Confining the equilibrium size of ²Σ⁺ in three electrons on charges 1, 3/2 and 3/4 (line)

Three electrons move in the continuum around fixed point charges: X(1), X(2) and X(3) lie on a line in that order, with spacing R. In atomic units Ĥ = h₁ + h₂ + h₃ + 1/r₁₂ + 1/r₁₃ + 1/r₂₃ + C/R, with h = −∇²/2 − 1/r_X(1) − (3/2)/r_X(2) − (3/4)/r_X(3). Here C/R is the centres' exact repulsion, so C is (9/8)/1 + (3/2)/1 + (3/4)/2 = 3. The point group is C∞v, of whose rotations about the z axis only multiples of 45° are used to sort the states. E(R) is the lowest level in ²Σ⁺ (totally symmetric). Where is its minimum, with the shape held fixed?

Bounds are rounded outwards (lower ones down, upper ones up), and each chord's constant term comes from its rounded slope. Gaps and the percentage come from the printed numbers, and the gaps are rounded up.

At each size, h is replaced by certified lower bounds on its levels, and 1/r₁₂ by the smaller (Q r₁₂ Q)⁻¹ on a set Q of orbital pairs. That is Bazley's lower bound on E, and it also gives a ρ below the next level. A normalized ψ of K correlated Gaussians gives the upper bound λ, with residual r = (Ĥ − λ)ψ. For a shift c that makes Ĥ + c positive, (Ĥ − E)(Ĥ − ρ)/(Ĥ + c) ≥ 0. This weighted form of Temple's inequality puts E within the gap μ(ρ + c)/(ρ − λ) of λ, for a certified μ ≥ ⟨r|(Ĥ + c)⁻¹|r⟩, rounded up far enough to cover the rounding of λ. An uncertified scan with a small basis locates the well and guides the choice of sizes. At R = 1.83, where ρ = −2.038 and c = 9.561:

K | λ | weighted gap
16 | −2.148 | 0.0484·7.523/0.110 ≤ 3.311
32 | −2.168 | 0.0219·7.523/0.130 ≤ 1.268
64 | −2.176 | 0.00722·7.523/0.138 ≤ 0.394
128 | −2.178 | 0.00205·7.523/0.140 ≤ 0.111
256 | −2.1796 | 0.000456·7.523/0.1416 ≤ 0.0243

The well's lowest upper bound is U = −2.1796, at R = 1.83. Other sizes, each with its own c, can do with fewer Gaussians where they lie well above that:

R | Bazley | ρ | K | λ | weighted gap | best lower bound L | seconds
0.55 | −0.7160 | −0.717 | 16 | −0.632 | no bound | −0.7160 | 11
1.1 | −2.0537 | −1.927 | 256 | −2.0019 | 0.000517·8.346/0.0749 ≤ 0.0577 | −2.0537 | 110
1.4 | −2.1846 | −2.026 | 256 | −2.1391 | 0.000510·7.632/0.1131 ≤ 0.0345 | −2.1736 | 110
1.83 | −2.2187 | −2.038 | 256 | −2.1796 | 0.000456·7.523/0.1416 ≤ 0.0243 | −2.2039 | 120
2.6 | −2.1793 | −2.028 | 256 | −2.1418 | 0.000360·7.419/0.1138 ≤ 0.0235 | −2.1653 | 120
3.2 | −2.1525 | −2.012 | 256 | −2.1072 | 0.000257·7.351/0.0952 ≤ 0.0199 | −2.1271 | 110
4.5 | −2.1025 | −1.959 | 256 | −2.05871 | 8.22×10⁻⁵·7.675/0.09971 ≤ 0.00633 | −2.06504 | 110
7 | −2.0659 | −1.930 | 128 | −2.02016 | 8.85×10⁻⁵·7.942/0.09016 ≤ 0.00780 | −2.02796 | 33
11 | −2.0484 | −1.924 | 64 | −1.9994 | 0.000166·8.104/0.0754 ≤ 0.0179 | −2.0173 | 14

Scaling lengths by R turns R²Ĥ into a kinetic energy plus R times a fixed potential, so R²E is concave and lies above its chords. Between sizes a and b, R²(E − U) is therefore at least its own chord less |U|(R − a)(b − R). Give each size with L > U the reach w = R√((L − U)/|U|), rounded down. By Cauchy–Schwarz, E stays above U between two sizes whose reaches add up to more than the step between them:

R | L − U | w | w + next w, against the step
0.55 | 1.4636 | 0.45 | 0.714 > 0.55
1.1 | 0.1259 | 0.264 | 0.3374 > 0.3
1.4 | 0.0060 | 0.0734 | —
1.83 | −0.0243 | no reach | —
2.6 | 0.0143 | 0.21 | 0.706 > 0.6
3.2 | 0.0525 | 0.496 | 1.526 > 1.3
4.5 | 0.11456 | 1.03 | 2.87 > 2.5
7 | 0.15164 | 1.84 | 4.84 > 4
11 | 0.1623 | 3 | —

For small R, uniting the centres and dropping the electrons' repulsion (1s² 2s, charge 13/4) gives E ≥ −11.8828125 + 3/R, which is at least −1.89 up to R = 0.3. Its reach there is 0.109, and 0.559 > 0.25 joins it to R = 0.55. Over R ≤ 11, then, E is lowest between R = 1.4 and 2.6 (±30%), which proves a local minimum. The chords there, rounded down to R²E ≥ 5.8992 − 7.2568R and 9.8660 − 9.4244R, keep E above −2.232 and −2.251, so that minimum is in [−2.251, −2.1796]. Reaching R = 11 from there costs at least 0.1623. Bazley's bounds alone first exceed U at R = 1.1 and 2.6, going outwards.